A particle in a nonomino with one partition

· A B C
D E F ·
G H I ·

A to I are unit squares. A wall of zero thickness stands between B and F. Bound the lowest eigenvalue λ of the continuum −∇² in the lettered region, with ψ = 0 on its walls. Then bound the probabilities of some well-occupied squares.

Bounds, including those on probabilities, are rounded outwards (lower ones down, upper ones up). Gaps and the probabilities' ranges come from the printed bounds.

Enlarging the region lowers λ, so the enclosing 4×3 box gives λ ≥ π²(1/16 + 1/9) ≥ 1.713. Rounding it into a disc of the same area 9 also lowers it (Faber–Krahn), so λ ≥ 2.4048²π/9 ≥ 2.018. Along a wall-to-wall chord of length ℓ, the kinetic energy is at least π²/ℓ² per unit probability. Summed over the axis-parallel chords through a point, 1/ℓ² is 1/9 + 1/9 = 2/9 in A, E and H; 1/9 + 1/4 = 13/36 in D, F, G and I; 1/9 + 1 = 10/9 in B and C. So λ ≥ 2π²/9 ≥ 2.193.

The inscribed 3×2 rectangle DEFGHI gives λ ≤ 13π²/36 ≤ 3.565. A better trial state mixes the normalized ground states of two rectangles, each extended by zero: u₁ on DEFGHI (3×2, level 3.565) and u₂ on AEH (1×3, level 10.97). Where they overlap, (∫uᵢuⱼ, ∫∇uᵢ·∇uⱼ) is (0.580, 1.28) for u₁u₂. These are rounded to the safe side, and ψ = 10u₁ + u₂ has ∫ψ² ≥ 112.6 and ∫|∇ψ|² ≤ 393.07, so λ ≤ 3.491.

Hersch's method gives each shared edge its own number p, and adds p∫ψ² over that edge to the energy on one side and −p∫ψ² on the other, which changes nothing in total. Each square then separates into intervals with these Robin coefficients at their ends (∞ at walls), and λ is at least the lowest square's level. The table gives each interval's two coefficients and its ground state, with rounded constants and coordinates measured within the square, and adds up the exact levels, each rounded down.

square | x ends: ground state | y ends: ground state | level ≥
A | (∞, 2.61): sin(2.40x) | (−1.77, ∞): sinh(1.64(1−y)) | 5.75 − 2.70 = 3.05
B | (−2.61, 2.64): sinh(2.61(1−x) + 2.6) | (∞, ∞): sin(πy) | −6.82 + 9.86 = 3.04
C | (−2.64, ∞): sinh(2.61(1−x)) | (∞, ∞): sin(πy) | −6.83 + 9.86 = 3.03
D | (∞, −0.99): sin(0.173x) | (0.29, ∞): sin(1.74(1−y)) | 0.02 + 3.01 = 3.03
E | (0.99, 0.99): cos(1.30x − 0.65) | (0.21, 1.77): sin(1.17(1−y) + 0.58) | 1.69 + 1.36 = 3.05
F | (−0.99, ∞): sin(0.173(1−x)) | (0.29, ∞): sin(1.74(1−y)) | 0.02 + 3.01 = 3.03
G | (∞, −0.56): sin(1.10x) | (∞, −0.29): sin(1.36y) | 1.20 + 1.85 = 3.05
H | (0.56, 0.56): cos(1.01x − 0.51) | (∞, −0.21): sin(1.42y) | 1.02 + 2.02 = 3.04
I | (−0.56, ∞): sin(1.10(1−x)) | (∞, −0.29): sin(1.36y) | 1.20 + 1.85 = 3.05

Hence λ ≥ 3.03, set by C, D and F. Subdividing tightens this. Each row below uses the optimal p on its grid for the lower bound, and Rayleigh–Ritz with piecewise biquadratic functions for the upper one. Graded parts grow as 1:3:5:… from both ends.

parts per side | numbers p | functions | lower | upper | gap/upper | time
1 | 10 | 21 | 3.05 | 3.31 | 7.9% | 7 ms
2 equal | 56 | 113 | 3.11 | 3.27 | 4.9% | 20 ms
4 equal | 256 | 513 | 3.174 | 3.254 | 2.5% | 30 ms
8 equal | 1088 | 2177 | 3.207 | 3.247 | 1.2% | 90 ms
8 graded | 1088 | 2177 | 3.224 | 3.242 | 0.56% | 90 ms
16 graded | 4480 | 8961 | 3.2346 | 3.2399 | 0.16% | 0.6 s

The certificate's 3.03 closes 80% of the gap between the chords' 2.193 and the upper bound 3.2399.

Add a potential ±v where the ground state has probability P. As a trial state it gives λ(±v) ≤ λ ± vP, so with λ ≤ 3.2399, Hersch's lower bounds on λ(+v) and λ(−v) confine P.

place | v | λ(+v) ≥ | λ(−v) ≥ | proved range of P | best trial state
E | 0.5 | 3.4103 | 3.0425 | 34.0% to 39.5% | 36.6%
H | 0.5 | 3.3569 | 3.0979 | 23.4% to 28.4% | 26.0%
F | 1 | 3.3202 | 3.1242 | 8.0% to 11.6% | 9.7%
D | 1 | 3.3182 | 3.1264 | 7.8% to 11.4% | 9.5%